Density-matrix conditions for a seven-site cluster with 11 bonds in the Hubbard model

The seven sites have one orbital each, and the 11 bonds are 1–2–3–4–5–6, 1–5, 1–6, 1–7, 2–7, 3–6 and 4–6. The Hamiltonian is H = −t Σ hᵢⱼ + U Σ nᵢ↑nᵢ↓, where hᵢⱼ = Σσ (c†ᵢσ cⱼσ + h.c.) hops along a bond. Here t = 1 and U = 2, so energies are in units of t.

We bound E₀, the lowest energy of this finite lattice model with seven electrons and any spin, by minimizing ⟨H⟩ under conditions that every two-electron density matrix obeys. The dual solutions are verified in interval arithmetic.

Bounds are rounded outwards (lower ones down, upper ones up, after a tiny safety margin that can shift even round values). Gaps, gains and their percentages come from the printed numbers.

The one-electron levels are −3.265, −1.538, −0.649, 0.701, 1, 1.750 and 2, so seven free electrons leave an open shell, with one in the orbital at 0.701. The best determinant found gives E₀ ≤ −6.828 and a Lanczos vector of spin 1/2 over 1225 determinants gives E₀ ≤ −7.155, a correlation energy of 0.327.

Averaged over spin rotations, the one- and two-electron density matrices have 665 distinct entries, which fix ⟨H⟩ and are tied by ⟨Σnᵢ⟩ = 7 and ⟨c†c(Σnᵢ − 7)⟩ = 0. Condition D asks for ⟨A†A⟩ ≥ 0 for every combination A of products cc, which gives blocks of 28 singlet and 21 triplet pairs. Alone, it lets all 21 electron pairs take the ground state of two electrons with the one-body terms divided by 6. That energy is at least −0.9690 for a singlet and −0.8005 for a triplet, so E₀ ≥ 21×(−0.9690) = −20.3490. This puts 6.45 electrons in one orbital.

Q does the same for c†c†, and G for c†c less a constant, with 49 charge and 49 spin operators. T1 and T2 ask for ⟨A†A + AA†⟩ ≥ 0 with A made of ccc or of c†cc, in which three-electron terms cancel; T2 has 343 spin-½ and 147 spin-3/2 operators.

conditions | largest block | seconds | E₀ ≥ | gap/correlation energy
DQ | 28 | 0.4 | −7.911 | 231%
DG | 49 | 0.5 | −7.428 | 83%
DQG | 49 | 0.6 | −7.368 | 65%
DQG + T1 | 112 | 1.2 | −7.241 | 26%
DQG + T2 terms within a bond | 73 | 0.7 | −7.368 | 65%
DQG + T2 terms on any two sites | 133 | 1 | −7.318 | 50%
DQG + T1 + T2 | 343 | 16 | −7.200 | 14%
DQG at Sᶻ = ½, without the spin average | 97 | 5.6 | −7.292 | 42%

The optima found violate the missing conditions by these lowest eigenvalues, for A with a unit vector of coefficients over distinct products of spin orbitals.

optimum | Q (singlet, triplet) | G (charge, spin) | T1 (spin ½, 3/2) | T2 (spin ½, 3/2)
D | −2.4, −2.4 | −2.6, −16 | −2.4, −2.4 | −16, −16
DQ | imposed | −0.15, −0.15 | −0.071, −0.039 | −0.23, −0.19
DG | −0.026, −0.011 | imposed | −0.031, −0.020 | −0.044, −0.025
DQG | imposed | imposed | −0.028, −0.011 | −0.041, −0.025
DQG + T1 | imposed | imposed | imposed | −0.0075, −0.0068

A most violated T2 operator at the DQG optimum has 0.6%, 47.7% and 51.7% of its weight on one, two and three sites. Of the 0.168 that T1 and T2 gain together, T1 alone brings 76% and T2 within bonds 0%. Taking one block out of DQG lowers its unrounded bound by 0.155 for G's spin block, 0.063 for D's singlets, 0.033 for Q's singlets, 0.029 for G's charge block and 0.008 for Q's triplets, and by under 0.001 for D's triplets. Some of the uncertified optimal moments compare with the trial state's as follows.

moment | DQ | DQG | all five | trial state
⟨n₁⟩ | 1.002 | 0.998 | 0.992 | 0.989
⟨n₂⟩ | 0.982 | 0.987 | 0.985 | 0.982
⟨n₃⟩ | 1.115 | 1.137 | 1.141 | 1.145
⟨n₄⟩ | 1.034 | 1.038 | 1.051 | 1.060
⟨n₅⟩ | 0.971 | 0.962 | 0.958 | 0.952
⟨n₁↑n₁↓⟩ | 0.122 | 0.171 | 0.194 | 0.200
⟨n₂↑n₂↓⟩ | 0.110 | 0.168 | 0.181 | 0.186
⟨n₃↑n₃↓⟩ | 0.188 | 0.251 | 0.271 | 0.280
⟨n₄↑n₄↓⟩ | 0.113 | 0.154 | 0.181 | 0.192
⟨n₅↑n₅↓⟩ | 0.107 | 0.149 | 0.167 | 0.172
⟨h₁₂⟩ | 0.604 | 0.675 | 0.672 | 0.670
⟨h₁₅⟩ | 0.949 | 0.983 | 1.010 | 1.020
⟨h₁₆⟩ | 0.783 | 0.759 | 0.765 | 0.772
⟨h₁₇⟩ | 0.919 | 0.917 | 0.948 | 0.954
⟨h₂₃⟩ | 1.098 | 1.120 | 1.135 | 1.142
⟨S₁·S₂⟩ | −0.074 | −0.063 | −0.049 | −0.043
⟨S₁·S₅⟩ | −0.220 | −0.141 | −0.136 | −0.134
⟨S₁·S₆⟩ | −0.148 | −0.075 | −0.062 | −0.058
⟨S₁·S₇⟩ | −0.219 | −0.128 | −0.120 | −0.117
natural occupation 3 | 1.931 | 1.933 | 1.941 | 1.950
natural occupation 4 | 0.988 | 0.972 | 0.974 | 0.994
natural occupation 5 | 0.069 | 0.088 | 0.075 | 0.052

As U varies, the first three rungs give these lower bounds.

U | best determinant | trial spin | E₀ ≤ | DQ | DG | DQG | last gap/correlation energy
−4 | −17.529 | 1/2 | −18.473 | −84.001 | −19.858 | −19.698 | 130%
1 | −8.503 | 1/2 | −8.586 | −8.850 | −8.664 | −8.644 | 70%
2 | −6.828 | 1/2 | −7.155 | −7.911 | −7.428 | −7.368 | 65%
4 | −3.893 | 1/2 | −4.880 | −6.639 | −5.639 | −5.523 | 65%
8 | −1.993 | 1/2 | −2.632 | −5.160 | −3.675 | −3.548 | 143%
16 | −1.000 | 1/2 | −1.393 | −3.670 | −2.107 | −2.022 | 160%